Two-dimensional Ca¹⁸⁺, antisymmetric: finding a lower bound with a short, complete proof

Electrons 1 and 2 move in the xy plane around a fixed nucleus of charge 20. Their distances from it are a and b, and from each other u, and ∇ acts on the coordinates of both. E is the lowest level with orbital angular momentum 0 whose spatial wave function is antisymmetric in 1 and 2 and even under y → −y. In units of 1/20 bohr and 400 hartree
  H = −∇²/2 + V, with V = −1/a − 1/b + 1/(20u).
A large variational calculation gives E ≈ −2.20500 (computed), and the continuum for this symmetry starts at −2. The task is to prove a lower bound without a basis set.

Use Hylleraas's coordinates s = a + b, t = a − b and u. Let p = ab, and let c = (a² + b² − u²)/(2ab) be the cosine of the angle at the nucleus. So V = 1/(20u) − s/p, and the configurations are |t| ≤ u ≤ s. The lowest state is unique and has no nodes beyond those that its symmetry forces, so it is χ times a function of s, t and u that is even in t, where χ = st. As ∇²χ = 0, ∇²(χf) = χΔf, where Δf = ∇²f + 2∇χ·∇f/χ. Then
  |∇s|² = 2, |∇t|² = 2, |∇u|² = 2, ∇s·∇t = 0, ∇s·∇u = s(1 − c)/u, ∇t·∇u = t(1 + c)/u, Δs = 4/s + s/p, Δt = 4/t − t/p, Δu = 6/u.

The local energy of φ = χ exp(−S) is
  W = Hφ/φ = V + ΔS/2 − |∇S|²/2.
For any state ψ of this form, integration by parts gives ⟨ψ|H − W|ψ⟩ = ∫|∇ψ − ψ∇φ/φ|²/2 ≥ 0, so E ≥ inf W (Barta's inequality). Here S must be finite inside the region. It may have cusps, but no kink across a surface, which would add a delta function to W. To be checked by hand, the proof must be short, so allow at most 60 terms in the numerator of W minus a constant, as one fraction in s, t and u. Limits are for ε → 0⁺. Proved bounds are rounded outwards.

A beam search adds simple terms to S one at a time, within that limit, with constants sized from the variational calculation. At each step it keeps up to three forms of S, judged by their gap to the computed E and the length of the numerator, and in all it tries about 260. The steps below retrace the start of the winning form, and show in hindsight that all but the last fall short of the final bound. Each new term is compared with others that are picked afterwards, from those that do clearly worse, or from the best few of those that are too long for the search.

Start with S = αs, for which
  W = 2α/s + 1/(20u) − α² + (α − 2)s/(2p).
A search over simple configurations finds a few that bound inf W from above.
  At s = 1 + ε, t = 1, u = 1 (electron 2 at the nucleus, in line on the same side of the nucleus), εW tends to C₁ = α − 2, which must not be negative.
  At s = 2/ε, t = 1/ε, u = 2/ε (both far away, in line on opposite sides of the nucleus), W tends to W₁ = −α².
So inf W ≤ W₁ + 3C₁ = −α² + 3α − 6 = −15/4 − (2α − 3)²/4. Whatever the coefficients, that is at most −3.7.

Some candidates for a term βf, with all the coefficients optimized (computed):
  f | terms in the numerator | best β | inf W
  u³/(10 + s)³ | 70 | no gain (meaning under about 1% of what is left to gain)
  t²/s | 8 | −0.23 | −2.60
  u² | 10 | no gain
  t²/u | 13 | −0.0083 | −3.97
  a²/(5 + a) + b²/(5 + b) | 74 | −1.7 | −2.51
Another candidate within the limit, ln(5 + a) + ln(5 + b), does better at this step. But the winning form has f = t²/s, for which Δf = 12/s − 3t²/(sp), so that S = αs + βt²/s.
The winning form has two more terms, ln(5 + a) + ln(5 + b) and t⁴/s³, which raise inf W to about −2.283 (computed). But no short proof is found beyond this step, so stop here.
This step's optimum has α ≈ 1.32 and β ≈ −0.225. To leave room to round the coefficients, aim for E ≥ −2.65.

Round the coefficients to fractions one at a time, optimizing the rest again. Repeat with larger denominators, and keep the shortest proof found. With S = 53s/40 − 9t²/(40s),
  ∂S/∂s = 53/40 + 9t²/(40s²)
  ∂S/∂t = −9t/(20s)
  ∂S/∂u = 0
  ΔS = 13/(5s) + 53s/(40p) + 27t²/(40sp)
Multiply W + 2.65 by D = 1600s⁴u(s² − t²), which is positive, one part at a time:
  D(V + 2.65) = 80s⁶ − 6400s⁵u − 80s⁴t² + 4240s⁶u − 4240s⁴t²u
  DΔS/2 = 6320s⁵u + 80s³t²u
  D|∇S|²/2 = u(53s² + 9t²)²(s² − t²) + 324s²t²u(s² − t²)
    = 2809s⁶u − 1531s⁴t²u − 1197s²t⁴u − 81t⁶u
  N = D(W + 2.65) = 80s⁶ − 80s⁵u − 80s⁴t² + 80s³t²u + 1431s⁶u − 2709s⁴t²u + 1197s²t⁴u + 81t⁶u
Take out squares, and factors that can't be negative in any configuration:
  N = 72s⁴u(s² − t²) + 9u(151s² + 9t²)(s² − t²)² + 80s³(s − u)(s² − t²)
In the final forms, every term is a product of squares and of factors that are nonnegative in the allowed ranges, so W ≥ −2.65 everywhere, and E ≥ −2.65.